Free energy of the spin-½ Heisenberg ferromagnet in a field on the stacked Lieb lattice at T = 4

The infinite stacked Lieb lattice has sites A, B and C in each cell (x,y,z). The bonds are A–A(0,0,1), A–B, A–B(−1,0,0), A–C, A–C(0,−1,0), B–B(0,0,1), C–C(0,0,1) and their translates, where a bare letter means cell 0. Each site has Pauli matrices σ = (X, Y, Z), and H is the sum of −σᵢ·σⱼ over bonds and −2 Zᵢ over sites. Bound f = −T ln tr e^(−H/T) per site.

Bounds are rounded outwards (lower ones down, upper ones up). Gaps and their scale Δ come from the printed numbers, and Δ is rounded up.

Cover the lattice with copies of a tile of N sites. The product of their Gibbs states gives Nf ≤ −T ln tr e^(−H_tile/T) + ⟨cut bonds⟩ (Gibbs–Bogoliubov). For a lower bound, put bonds related by H's symmetries in one class, and divide each coupling in the tile by the share of its class that the tiles keep. H is then the mean of that tiling's symmetric images, and as f is concave in H, Nf is at least the scaled tile's free energy.

The tile 1 = A, 2 = B, 3 = C has these levels, with Sᶻ = ΣZᵢ/2.
total spin 1/2: 0, 4
total spin 3/2: −2
These are without the field, which adds −4 Sᶻ.
The trace is e^(2) + e^(1) + e^(1/2) + 1 + 2e^(−1/2) + e^(−1) + e^(−3/2) ≈ 14.560, and the cut bonds add −1.5528, so f ≤ −4.0886. It lacks a class of bond, and so gives no lower bound.

The tile 1 = A, 2 = B, 3 = C, 4 = A(0,0,1), 5 = B(0,0,1), 6 = C(0,0,1), repeated by (1,0,0), (0,1,0) and (0,0,2), has these levels.
total spin 0: the characteristic polynomial has the factor E³ − 15E² + 27E + 51, and the levels are −1.128, 1, 3.611, 5, 12.518
total spin 1: the characteristic polynomial has the factor E⁴ − 10E³ − 8E² + 138E + 7, and the levels are −3.486, 2 − √17, −1, −0.051, 3, 4.296, 5, 2 + √17, 9.241
total spin 2: −5, −3, −1 (×2), 3
total spin 3: −7
These are without the field, which adds −4 Sᶻ.
With them unrounded, the trace is e^(19/4) + e^(15/4) + e^(13/4) + 2e^(11/4) + 3e^(9/4) + … ≈ 317.8, and the cut bonds add −2.880, so f ≤ −4.3209. Scaling 1–2, 1–3, 1–4, 2–5, 4–5, 3–6, 4–6 by 2 makes the trace e^(13/2) + e^(11/2) + 2e^(9/2) + 3e^(7/2) + e^(2.74) + … ≈ 1336.3, so f ≥ −4.7985.

These are the bounds from the most compact tiles found, with times that leave out that search.
N | bonds kept | f ≥ | f ≤ | time
3 | 2 of 7 | – | −4.0886 | 0.03 s
6 | 7 of 14 | −4.7985 | −4.3209 | 0.04 s
9 | 12 of 21 | −4.7581 | −4.3858 | 0.1 s
12 | 17 of 28 | −4.7448 | −4.4162 | 5 s

Now order the sites by z, then y, then x, then letter. Give each a shield, a few earlier sites, and let h be its bonds to earlier sites plus its field. By strong subadditivity, f is at least the mean over sites of ⟨h⟩ − T[S(site and shield) − S(shield)]. Each term alone is at least −T ln λmax(R), where R is e^(−h/T) traced over the site.
A has the earlier neighbours B(−1,0,0), C(0,−1,0), A(0,0,−1), and R has eigenvalues 2.183 (×2), 2.374, 2.676 (×2), 2.884, 3.435, 4.029. Its shield then grows by C(0,0,−1), B(0,0,−1).
B has the earlier neighbours A, B(0,0,−1), and R has eigenvalues 2.222, 2.255, 2.718, 3.256. Its shield then grows by C(1,−1,0), A(1,0,−1), C(1,0,−1).
C has the earlier neighbours A, C(0,0,−1), and R has eigenvalues 2.222, 2.255, 2.718, 3.256. Its shield then grows by A(0,1,−1), B(0,1,−1), C(0,1,−1).
So −(4/3) ln(4.029 × 3.256 × 3.256) gives f ≥ −5.01. The Markov entropy decomposition instead minimizes that mean over density matrices that agree wherever their images under H's symmetries overlap, with shields grown to k sites. Its gap to the best tiling's f ≤ −4.4162 is given relative to Δ = 1.87, the most that the best lower bound lets f lie below −T ln 2.
k | unknown averages | f ≥ | gap/Δ | time
2 | 34 | −4.7262 | 17% | 0.3 s
3 | 76 | −4.6641 | 13% | 0.4 s
4 | 318 | −4.6480 | 12% | 2 s
5 | 1017 | −4.6405 | 12% | 10 s

These are some uncertified averages in the density matrices that attain those bounds.
average | k = 2 | k = 3 | k = 5
⟨XX⟩ on A, A(0,0,1) | 0.111 | 0.085 | 0.066
⟨ZZ⟩ on A, A(0,0,1) | 0.674 | 0.733 | 0.757
⟨XX⟩ on A, B | 0.118 | 0.091 | 0.072
⟨ZZ⟩ on A, B | 0.643 | 0.690 | 0.711
⟨XX⟩ on B, B(0,0,1) | 0.126 | 0.097 | 0.080
⟨ZZ⟩ on B, B(0,0,1) | 0.614 | 0.656 | 0.673
⟨Z⟩ on A | 0.801 | 0.843 | 0.862
⟨Z⟩ on B | 0.756 | 0.789 | 0.803
⟨ZZ⟩ on B(−1,0,0), C(0,−1,0) | 0.617 | 0.637 | 0.652

With translations as the only lattice symmetry, k = 3 gives −4.6949. For comparison, the high-temperature series −T ln 2 − (11/2)T⁻¹ − 7T⁻² − (79/4)T⁻³ is no bound. It is set beside the bounds on f here.
T | k = 3 ≥ | tiles ≤ | series
16 | −11.473 | −11.384 | −11.466
8 | −6.410 | −6.227 | −6.381
4 | −4.665 | −4.416 | −4.894
2 | −4.368 | −4.280 | −8.355
1 | −4.336 | −4.326 | −32.943